Bounds along a uniform stretch of LiH₄⁵⁺ (centred tetrahedron)

Two electrons move in the continuum around fixed nuclei: H(1), H(2), H(3) and H(4) form a regular tetrahedron, at a distance R from Li at its centre. In atomic units Ĥ = h₁ + h₂ + 1/r₁₂ + 15.6742…/R, with h = −∇²/2 − 3/r_Li − 1/r_H(1) − 1/r_H(2) − 1/r_H(3) − 1/r_H(4), and the last term of Ĥ is the Coulomb energy among the centres. The point group is Td, with Li at (0, 0, 0)R and H(1) at (0.58, 0.58, 0.58)R and the others placed by symmetry. Enclose the lowest singlet and triplet at R = 1, 1.5 and 2.5, and the two-electron levels between those sizes.

Bounds are rounded outwards (lower ones down, upper ones up), with the tangents' coefficients rounded up. Gaps come from the printed numbers.

Certified lower bounds on the lowest few levels of h are:

R | 1a₁ | 1t₂ | 2a₁ | 2t₂
1 | −8.481 | −4.415 | −3.872 | −2.632
1.5 | −7.169 | −3.649 | −3.472 | −2.440
2.5 | −6.101 | −2.749 | −2.743 | −2.097

The electrons' repulsion is positive, so filling those levels gives a lower bound, called bare. Bazley's bound restores part of the repulsion, by the Cauchy–Schwarz inequality 1/r₁₂ ≥ (Q r₁₂ Q)⁻¹ on a set Q of orbital pairs. Correlated Gaussians give the upper bound. If that lies below Bazley's bound ρ on the next level of the same symmetry (or a later one, if several are treated together), their residual, weighted by the inverse kinetic energy, gives a third lower bound (Temple and Lehmann). The lowest singlet has no node and so is totally symmetric, while for other spins the lower bounds are taken over every symmetry and Gaussians are tried in the likeliest. The leading configurations' weights are uncertified. These first tables omit the Coulomb energy among the centres, and give in brackets the gap to the upper bound as a share of the trial function's mean electron repulsion W.

R | lowest singlet found | W | bare | Bazley | ρ | best enclosure
1 | ¹A₁ (1a₁)² 97% | 1.641 | −16.962 | −15.293 (6.4%) | −11.386 | [−15.1880459, −15.1879567] (0.0054%)
1.5 | ¹A₁ (1a₁)² 97% | 1.573 | −14.338 | −12.748 (8.6%) | −9.83 | [−12.6130512, −12.6129606] (0.0058%)
2.5 | ¹A₁ (1a₁)² 96% | 1.567 | −12.202 | −10.631 (9.6%) | −8.24 | [−10.4804430, −10.4804049] (0.0024%)

R | lowest triplet found | W | bare | Bazley | ρ | best enclosure
1 | ³T₂ 1a₁ 1t₂ 99% | 0.855 | −12.896 | −12.020 (1.5%) | −10.476 | [−12.007487, −12.007284] (0.024%)
1.5 | ³T₂ 1a₁ 1t₂ 98% | 0.716 | −10.818 | −10.077 (1.6%) | −9.036 | [−10.065412, −10.065229] (0.026%)
2.5 | ³A₁ 1a₁ 2a₁ 97% | 0.508 | −8.850 | −8.309 (1.4%) | −7.456 | [−8.302492, −8.302051] (0.087%)

The other symmetries are above −9.978 at R = 1.5 and above −8.242983 at 2.5, so ³T₂ and ³A₁ cross between those sizes.

R | triplet − singlet with Bazley's bounds | with the best
1 | [3.1679567, 3.285716] | [3.1804697, 3.1807619]
1.5 | [2.5359606, 2.682771] | [2.5475486, 2.5478222]
2.5 | [2.1714049, 2.328949] | [2.1779129, 2.1783920]

Scaling lengths by R turns R²Ĥ into a kinetic energy plus R times a fixed potential, so for the total energy R²E is concave. At each size a, adding the centres' unrounded energy gives totals L ≤ E ≤ U. Chords of a²L bound R²E from below, and the trial function, of kinetic energy T, gives the tangent a²T + a(U − T)R from above. U is raised by 0.0001, which covers the rounding of T for R ≥ a/2.

a | singlet [L, U] | T | a²L | tangent | halfway to the next size
1 | [0.4861, 0.4864] | 7.7535 | 0.4861 | 7.7535 − 7.2671R | E(1.25) ∈ [−1.41, −0.85]
1.5 | [−2.1636, −2.1633] | 7.3162 | −4.8681 | 16.4615 − 14.2192R | E(2) ∈ [−3.90, −2.99]
2.5 | [−4.2108, −4.2106] | 7.2772 | −26.3175 | 45.4825 − 28.7195R | —

a | triplet [L, U] | T | a²L | tangent | halfway to the next size
1 | [3.6667, 3.6671] | 6.6704 | 3.6667 | 6.6704 − 3.0033R | E(1.25) ∈ [1.44, 1.87]
1.5 | [0.3840, 0.3844] | 5.8373 | 0.8640 | 13.1340 − 8.1793R | E(2) ∈ [−1.49, −0.84]
2.5 | [−2.0328, −2.0322] | 5.4396 | −12.7050 | 33.9975 − 18.6795R | —